The low levels of an electron and 7 charges in a centred hexagon

Centre 1 (charge 8) is at (0,0,0); centres 2–7 (charge −0.5) are at height z = 0, 2.5 from the z axis, at azimuths 0°, 60°, …, 300°. They are held fixed. An electron in ℝ³, at distances r₁, …, r₇ from them, has H = −½Δ − 8/r₁ + 0.5/r₂ + … + 0.5/r₇ in atomic units. Which levels lie below −1.62, and in what order?

Bounds are rounded outwards (lower ones down, upper ones up). Gaps come from the printed bounds.

The point group D₆h makes the sites within {2–7} equivalent. Its 12 symmetry sectors are named here by a function that belongs to each, about the centroid, (s) being the invariant one and φ the azimuth; (x,y), (xy), (xz) and (xyz) are 2-fold. The second level of (s) is called 2(s). One s orbital on each of the 7 sites spans 2×(s), (x,y), (xy) and (cos 3φ), and the 21 p orbitals span (s), 3×(x,y), 2×(z), 2×(xy), (xz), (xyz), (cos 3φ), (sin 3φ), (z cos 3φ) and (sin 6φ).

Charge 8 alone has shells at −32, −8 and −32/9, and the others add 1.20 at its site. First-order perturbation theory within each shell is uncertified, and its states, described in brackets, needn't resemble the true ones. Matched to each sector's levels by rank, it puts 1(s) (1s) near −30.80, 1(z) (2p) near −6.818, 2(s) (2s) near −6.800, 1(x,y) (2p) near −6.791, 3(s) (mostly 3d) near −2.470, 2(z) (3p) near −2.463, 1(xz) (3d) near −2.396, 2(x,y) (3p) near −2.312, 1(xy) (3d) near −2.303 and 4(s) (mostly 3s) near −2.289.

By Birman–Schwinger, the levels below −(1.8)²/2 are as many as the eigenvalues above 1.8 of Σ ZᵢPᵢₙ/n, where Zᵢ is site i's charge and Pᵢₙ projects on its shell n of Sturmians (hydrogen orbitals with exponent 1.8) in the inner product of −½Δ + 1.62. Past shell N, 0 ≤ 1/n ≤ 1/(N+1). The count is largest with 1/(N+1) for the charge 8 and 0 for the negative ones, and smallest the other way round. The larger count is finite once 8/(N+1) < 1.8, from N = 4 on. Interval arithmetic gives these numbers of levels in each sector, and of states in all:
N | (s) | (x,y) | (z) | (xy) | (xz) | others | states | time
2 | ≥2 | ≥1 | ≥1 | ≥0 | ≥0 | ≥0 | ≥5 | 20 ms
3 | ≥3 | ≥1 | ≥2 | ≥0 | ≥1 | ≥0 | ≥9 | 30 ms
4 | 4–5 | 2–3 | 2–3 | 1 | 1–2 | 0–1 | 14–22 | 80 ms
6 | 4 | 2 | 2 | 1 | 1 | 0 | 14 | 0.1 s
So exactly 14 states, not counting spin, lie below −1.62.

Moving the exponent from 1.8 until a count changes encloses each level E.
level | N=4 (0.3 s) | N=8 (0.5 s) | N=13 (5.1 s) | functions | last gap/(−E)
1(s) | [−32.1, −27.3] | [−32.0, −29.3] | [−31.6, −30.2] | 318 | 5%
2(s) | [−7.89, −5.69] | [−7.02, −6.31] | [−6.99, −6.55] | 318 | 7%
3(s) | [−3.45, −2.04] | [−2.74, −2.35] | [−2.54, −2.42] | 318 | 5%
4(s) | [−2.94, −1.72] | [−2.50, −2.07] | [−2.37, −2.18] | 318 | 9%
1(x,y) | [−7.95, −5.73] | [−7.44, −6.51] | [−7.00, −6.71] | 531 | 4%
2(x,y) | [−2.99, −1.74] | [−2.57, −2.09] | [−2.49, −2.23] | 531 | 12%
1(z) | [−8.00, −5.77] | [−7.47, −6.54] | [−7.03, −6.73] | 257 | 4%
2(z) | [−3.16, −1.94] | [−2.70, −2.26] | [−2.62, −2.39] | 257 | 10%
1(xy) | [−3.21, −1.84] | [−2.65, −2.21] | [−2.385, −2.287] | 529 | 4%
1(xz) | [−3.33, −1.99] | [−2.72, −2.32] | [−2.466, −2.382] | 426 | 4%
Of 37 pairs of levels in different sectors, these columns order 20, 20 and 24. N = 13 proves 1(s) < (1(z), 1(x,y), 2(s), not fully ordered) < (2(z), 3(s), 2(x,y), 1(xz), 1(xy), 4(s), not fully ordered).

The counts are also what Lehmann's method needs. If (H−λ)(H+1.62) is negative on the span of m independent trial functions of a sector, the top m of its counted levels lie above λ. With Ritz's upper bounds, even-tempered s, p, d and f Gaussians of that symmetry give
1(s) in [−30.8015, −30.7999], 2(s) in [−6.8017, −6.8001], 3(s) in [−2.4802, −2.4752] and 4(s) in [−2.3024, −2.2968] (118 functions, 26 s);
1(x,y) in [−6.79174, −6.79100] and 2(x,y) in [−2.3264, −2.3234] (126 functions, 79 s);
1(z) in [−6.81879, −6.81802] and 2(z) in [−2.4735, −2.4697] (51 functions, 10 s);
1(xy) in [−2.3130, −2.3065] (116 functions, 63 s);
1(xz) in [−2.4051, −2.3983] (54 functions, 30 s).
Taking the better of each pair of bounds, 1(s) < 1(z) < 2(s) < 1(x,y) < 3(s) < 2(z) < 1(xz) < 2(x,y) < 1(xy) < 4(s).

The first excitation, to 1(z), costs between 23.9 and 24.0. Among the pairs of levels in different sectors that the first-order estimate orders, these bounds confirm 37 and reverse none.

With all lengths times 1.5, N = 13 gives 1(s) in [−32.0, −30.3], 1(z) in [−7.58, −7.04], 2(s) in [−7.34, −6.89], 1(x,y) in [−7.57, −7.03], 3(s) in [−2.93, −2.73], 2(z) in [−2.95, −2.66], 1(xz) in [−2.92, −2.72], 2(x,y) in [−2.9, −2.6], 1(xy) in [−2.90, −2.69] and 4(s) in [−2.83, −2.58]. These enclosures don't show that any pair changes order.